The mixture A₂₀B₃ in a one-dimensional trap, with contact forces

20 bosons A of mass 1 and three bosons B of mass 2 move in ℝ, each with p²/2m + ½mx² (ħ = ω = 1). A pair at distance r has V = −0.05δ(r) for AA, V = −0.15δ(r) for AB and V = 0.05δ(r) for BB. E is the ground-state energy.

Bounds, including those on the pairs' levels, are rounded outwards (lower ones down, upper ones up). The gap and percentages come from the printed numbers.

The total mass is 20 + 6 = 26. Post's identity makes H − 1/2 a sum of pair terms ½wp² + ½kr² + V, with k = mm′/26 and w = (m + m′)²/(26mm′). For gδ(r) the lowest level is η√(wk), where 2Γ(¾ − η/2)/Γ(¼ − η/2) = −γ and γ = g/(w³k)^¼.
pair | number | k | w | √(wk) | γ | η | level ≥
AA | 190 | 1/26 | 2/13 | 0.076923 | −0.45962 | 0.18852 | 0.0145
AB | 60 | 1/13 | 9/52 | 0.1154 | −1.0614 | −0.4162 | −0.0481
BB | 3 | 2/13 | 2/13 | 0.1538 | 0.3250 | 0.6619 | 0.1018
So E ≥ 0.5 + 190 × 0.0145 − 60 × 0.0481 + 3 × 0.1018 = 0.6744.

The internal kinetic energy of A₂₀ and B₃ can be reshared, since any normalized mix of pᵢ − P/N, pⱼ − P′/N′ and two species' relative momentum is conjugate to r, with P and P′ their total momenta. A share s from N bosons of total mass M gives like pairs w = 4s/M, and n unlike pairs √w = Σ√(s(N − 1)²/Mn) + √((M + M′)²/26MM′n). A gives 0.629 (was 10/13) to AA and 0.371 (was 3/13) to AB; B gives 0.946 (was 10/13) to AB and 0.054 (was 3/13) to BB (20 ms to optimize).
pair | w, rounded down | √(wk) | γ | η | level ≥
AA | 0.629 × 1/5 ≥ 0.12580 | 0.06956 | −0.5345 | 0.1266 | 0.0088
AB | [√(0.371 × 361/1200) + √(0.946 × 1/90) + √(13/3600)]² ≥ 0.24670 | 0.1378 | −0.81367 | −0.1362 | −0.0188
BB | 0.054 × 2/3 ≥ 0.036000 | 0.07442 | 0.9660 | 0.8837 | 0.0657
Now E ≥ 0.5 + 190 × 0.0088 − 60 × 0.0188 + 3 × 0.0657 = 1.2411.

From above take exp(−½Σar²), with a = 0.054 for AA, 0.14 for AB and 0.14 for BB. A pair has ⟨r²⟩ = (1/2)R and ⟨δ⟩ = 1/√(πR), where R is its resistance in a network of conductances a. Modes within A have stiffness 20 × 0.054 + 3 × 0.14 = 1.5 and within B have stiffness 20 × 0.14 + 3 × 0.14 = 3.22. Energies are rounded up.
pair | R | (1/4)a(1/m + 1/m′) | (1/4)kR | ⟨V⟩ | all such pairs
AA | 2/1.5 ≈ 1.3333 | 0.02700 | 0.01283 | −0.02443 | 2.92600
AB | (19/20)/1.5 + (2/3)/3.22 + 1/8.400 ≈ 0.95942 | 0.05250 | 0.01846 | −0.08639 | −0.92580
BB | 2/3.22 ≈ 0.6211 | 0.03500 | 0.02389 | 0.03580 | 0.28407
With the centre of mass, E ≤ 2.7843.

So 1.2411 ≤ E ≤ 2.7843. The gap 1.5432 is 16% of the trial state's Σ|⟨V⟩| = 9.93, and resharing closed 27% of Post's. Gaussians of the unrounded widths overshoot the reshared levels by totals of 0.6056 for AA, 0.9092 for AB and 0.0255 for BB, leaving 0.0029 for the trial state's extra kinetic energy and rounding. Attraction wins, as E is below the free 11.5. Without the trap this state has internal energy −1.332 or less, so some of the atoms bind by themselves.

Changing only AB gives:
V for AB | A's share to AB | Post | reshared | upper
0.15δ(r) | 0.15 | 9.848 | 9.937 | 11.613
−0.075δ(r) | 0.25 | 4.454 | 4.476 | 5.283
−0.3δ(r) | 0.563 | −11.686 | −6.693 | −2.879